Casimir bounds for a Heisenberg magnet in a field on the infinite stack of kagome layers

Site i has spin sᵢ and spin vector Sᵢ (ħ = 1), for which its name also stands. Letters name the sites of a cell, subscripts give the cell's coordinates, and H is the sum of h over all translations. Enclose the ground-state energy per cell, e₀, for
  h = a₀₀₀·b₀₀₀ + a₀₀₀·c₀₀₀ + b₀₀₀·c₀₀₀ + a₁₀₀·b₀₀₀ + a₀₁₀·c₀₀₀ + b₀₁₀·c₁₀₀ − a₀₀₀·a₀₀₁ − b₀₀₀·b₀₀₁ − c₀₀₀·c₀₀₁ − 5(a₀₀₀ᶻ + b₀₀₀ᶻ + c₀₀₀ᶻ), with all spins 1

Bounds are rounded outwards (lower ones down, upper ones up). Percentages come from the rounded numbers as printed.

Giving each term its own lowest eigenvalue, e₀ ≥ −30. Larger blocks can do better, and the addition of angular momenta solves some of them. Translates of a term count as the same term.

Two groups of sites whose spins add up to p and q have, at total spin S, a scalar product of at least [S(S+1) − p(p+1) − q(q+1)]/2. When a block's field μ equals one of its allowed values of S, S(S+1)/2 − μS is least there. Allowing single bonds to take shares of the field, write h as the sum of the left sides in
  −a₀₀₀·a₀₀₁ ≥ −1
  −b₀₀₀·b₀₀₁ ≥ −1
  −c₀₀₀·c₀₀₁ ≥ −1
  a₀₁₀·c₀₀₀ − (c₀₀₀ + a₀₁₀)ᶻ ≥ (2 − 2·2)/2 − 1 = −2
  a₁₀₀·b₀₀₀ − (b₀₀₀ + a₁₀₀)ᶻ ≥ −2
  (1/2)[a₀₀₀·b₀₀₀ − (a₀₀₀ + b₀₀₀)ᶻ] ≥ (1/2)[(2 − 2·2)/2 − 1] = −1
  (1/2)[a₀₀₀·b₀₀₀ − 2(a₀₀₀ + b₀₀₀)ᶻ] ≥ (1/2)[(6 − 2·2)/2 − 4] = −3/2
  (1/2)[a₀₀₀·c₀₀₀ − (a₀₀₀ + c₀₀₀)ᶻ] ≥ −1
  (1/2)[a₀₀₀·c₀₀₀ − 2(a₀₀₀ + c₀₀₀)ᶻ] ≥ −3/2
  (1/2)[b₀₁₀·c₁₀₀ − (c₁₀₀ + b₀₁₀)ᶻ] ≥ −1
  (1/2)[b₀₁₀·c₁₀₀ − 2(c₁₀₀ + b₀₁₀)ᶻ] ≥ −3/2
  b₀₀₀·c₀₀₀ − (b₀₀₀ + c₀₀₀)ᶻ ≥ −2
The shared terms add up: −1 − 1 − 1/2 − (1/2)·2 − 1/2 − (1/2)·2 = −5 for a₀₀₀ᶻ; −1 − 1/2 − (1/2)·2 − 1/2 − (1/2)·2 − 1 = −5 for c₀₀₀ᶻ, b₀₀₀ᶻ; 1/2 + 1/2 = 1 for a₀₀₀·b₀₀₀, a₀₀₀·c₀₀₀, b₀₁₀·c₁₀₀. So e₀ ≥ −33/2 = −16.5. Allowing stars (a site with some of its neighbours) gains nothing.

Over all pairs of a group with total spin S, Σ Sᵢ·Sⱼ = [S(S+1) − Σ sᵢ(sᵢ+1)]/2. Allowing fully connected groups, write h as the sum of the left sides in
  −a₀₀₀·a₀₀₁ ≥ −1
  −b₀₀₀·b₀₀₁ ≥ −1
  −c₀₀₀·c₀₀₁ ≥ −1
  a₀₀₀·b₀₀₀ + a₀₀₀·c₀₀₀ + b₀₀₀·c₀₀₀ − 2(a₀₀₀ + b₀₀₀ + c₀₀₀)ᶻ ≥ (6 − 3·2)/2 − 4 = −4
  c₁₀₀·b₀₁₀ + c₁₀₀·a₁₁₀ + b₀₁₀·a₁₁₀ − 3(c₁₀₀ + b₀₁₀ + a₁₁₀)ᶻ ≥ (12 − 3·2)/2 − 9 = −6
Here −1·2 − 1·3 = −5 for a₀₀₀ᶻ, b₀₀₀ᶻ, c₀₀₀ᶻ. So e₀ ≥ −13. Allowing bipartite blocks (two groups with every bond between them) gains nothing.

For an upper bound, take coherent spins in a plane that contains the field, with sites a to c at 330°, 30°, 0° from the field in every cell. Each bond gives its coupling times sᵢsⱼ times a cosine, and each site its field term with sᵢ times a cosine. Leaving out any zeros, ⟨h⟩ = 1/2 + √3/2 + √3/2 + 1/2 + √3/2 + √3/2 − 1 − 1 − 1 − 5·(√3/2) − 5·(√3/2) − 5 = −7 − 3√3 ≤ −12.1961.

Hence −13 ≤ e₀ ≤ −12.1961, a gap of 6.6% of the trial energy's depth below the spectrum's mean (at 0).